Sturmian bounds for HeH₈⁹⁺ as a capped square antiprism

Nuclei 1–4 (charge 1) are at height z = 0.6, 1.05 from the z axis, at azimuths 0°, 90°, 180° and 270°; nuclei 5–8 (charge 1) are at height z = −0.6, 1.05 from the z axis, at azimuths 45°, 135°, 225° and 315°; nucleus 9 (charge 2) is at (0,0,2.4). They are held fixed. An electron in ℝ³, at distances r₁, …, r₉ from them, has H = −½Δ − 1/r₁ − … − 1/r₈ − 2/r₉ in atomic units. We enclose its ground energy E.

Bounds are rounded outwards (lower ones down, upper ones up), and the ratios Mv/v up for E's lower bound and down for its upper one. Gaps and percentages of −E come from the printed bounds.

The point group C₄v makes the sites within {1–4} and {5–8} equivalent. The table gives the distances Rᵢⱼ, the potential of the other charges Zⱼ, and ⟨H⟩ (rounded up) in each nucleus's own 1s orbital. Distances, overlaps and matrices are shown rounded, but used unrounded.
site | to 1–4 | to 5–8 | to 9 | Σ Zⱼ/Rᵢⱼ | 1s energy
1 | 1.48 (×2), 2.1 | 1.44 (×2), 2.28 (×2) | 2.08 | 5.04 | −5.08
5 | 1.44 (×2), 2.28 (×2) | 1.48 (×2), 2.1 | 3.18 | 4.71 | −4.79
9 | 2.08 (×4) | 3.18 (×4) | – | 3.18 | −5.17
Site 9 gives E ≤ −5.17, and merging all 10 units of charge gives E ≥ −50.

In the inner product of −½Δ + k²/2, k/rᵢ = Σₙ Pᵢₙ/n, where Pᵢₙ projects on the n² Sturmians of shell n about site i (hydrogen orbitals, all with exponent k). So H ≥ −k²/2 exactly when K = Σ ZᵢPᵢₙ/n is at most k (Birman–Schwinger). Past shell N, replacing 1/n by 1/(N+1) raises K and gives a lower bound on E, while replacing it by 0 gives an upper bound. As Σₙ Pᵢₙ = 1, either leaves a finite matrix.

For N = 1, K ≤ 5 + ½Σ ZᵢPᵢ₁, and that sum's nonzero eigenvalues are those of Mᵢⱼ = S(Rᵢⱼ)Zⱼ, with the overlap S(R) = (1+kR)e^(−kR). For a positive v, the top one lies between the least and greatest (Mv)ᵢ/vᵢ (Collatz–Wielandt). At k = 6.1, S(1.44) = 0.0015, S(1.48) = 0.0012 and the rest are under 0.0005. With v = 1 the greatest ratio is 2.001. So K ≤ 5 + 2.001/2 ≤ 6.1, and E ≥ −18.605.
For the upper bound, K ≥ Σ ZᵢPᵢ₁. At k = 2.1, S(1.44) = 0.194, S(1.48) = 0.182, S(2.08) = 0.068, S(2.1) = 0.066, S(2.28) = 0.048 and S(3.18) = 0.0097. Here are M, with its columns summed over equivalent sites, and a v:
M | 1–4 | 5–8 | 9 | v | Mv/v
1 | 1.430 | 0.485 | 0.135 | 3 | 2.113
5 | 0.485 | 1.430 | 0.019 | 2 | 2.234
9 | 0.270 | 0.039 | 2 | 8 | 2.111
So K reaches 2.111 ≥ 2.1, and E ≤ −2.205.

More shells, with k tuned, give these bounds in interval arithmetic. Only functions invariant under C₄v are needed, as the ground state is positive.
N | functions | tail 10/(N+1) | lower | upper | gap/(−E) | time
1 | 3 | 5 | −18.1 | −2.2 | 255% | 10 ms
2 | 11 | 10/3 | −10.9 | −3.5 | 119% | 10 ms
3 | 26 | 5/2 | −8.01 | −4.81 | 51% | 10 ms
4 | 50 | 2 | −6.62 | −5.65 | 16% | 20 ms
6 | 136 | 10/7 | −6.268 | −6.196 | 1.2% | 30 ms
8 | 286 | 10/9 | −6.255 | −6.233 | 0.35% | 70 ms
12 | 852 | 10/13 | −6.2486 | −6.2424 | 0.099% | 0.7 s
16 | 1892 | 10/17 | −6.2473 | −6.2446 | 0.043% | 4.6 s
From N = 8 to 16 the gap falls like N^−3.0. The upper bound passes site 9's −5.17 by N = 4. An uncertified Ritz calculation in 432 Gaussians gives −6.2463.

A cut only misprices the weight beyond it. Here, uncertified, are the N = 16 trial state's weights ⟨Pᵢₙ⟩ in percent, the Gaussians' ⟨1/rᵢ⟩ = −∂E/∂Zᵢ, and the same derivative of the N = 2 lower bound.
site | n=1 | 2 | 3 | 4 | 5 | 6 | 7 | n>7 | ⟨1/rᵢ⟩ | at N=2
1 | 10.0 | 24.9 | 34.1 | 22.7 | 6.0 | 1.0 | 0.4 | 0.9 | 0.833 | 1.56
5 | 5.5 | 17.9 | 32.2 | 28.8 | 11.5 | 2.2 | 0.5 | 1.4 | 0.715 | 1.56
9 | 1.9 | 3.6 | 10.9 | 24.9 | 31.9 | 19.6 | 5.1 | 2.1 | 0.491 | 4.67
So ⟨−½Δ⟩ ≈ −6.246 + 4×0.833 + 4×0.715 + 2×0.491 ≈ 0.93. Cutting only some sites from 12 shells to 2 drops the lower bound from −6.249 to −7.648 for {5–8} (22% of −E), −7.010 for {1–4} (12%) and −6.793 for {9} (8.7%).

Multiplying every length by t, at N = 12, with the nuclear repulsion U ≥ 22.69/t:
t | E | gap/(−E) | E + U at least
0.25 | [−18.1391, −18.1349] | 0.023% | 72.6
0.5 | [−10.9977, −10.9931] | 0.042% | 34.3
0.75 | [−7.9509, −7.9457] | 0.065% | 22.3
1 | [−6.2486, −6.2424] | 0.099% | 16.4
1.25 | [−5.1587, −5.1506] | 0.16% | 12.9
1.5 | [−4.405, −4.390] | 0.34% | 10.7
2 | [−3.80, −3.40] | 12% | 7.54
E rises with t (Lieb–Simon), so each row's lower bound holds out to the next, starting from −50 at t = 0. That keeps E + U above He⁺'s −2 for all t ≤ 2.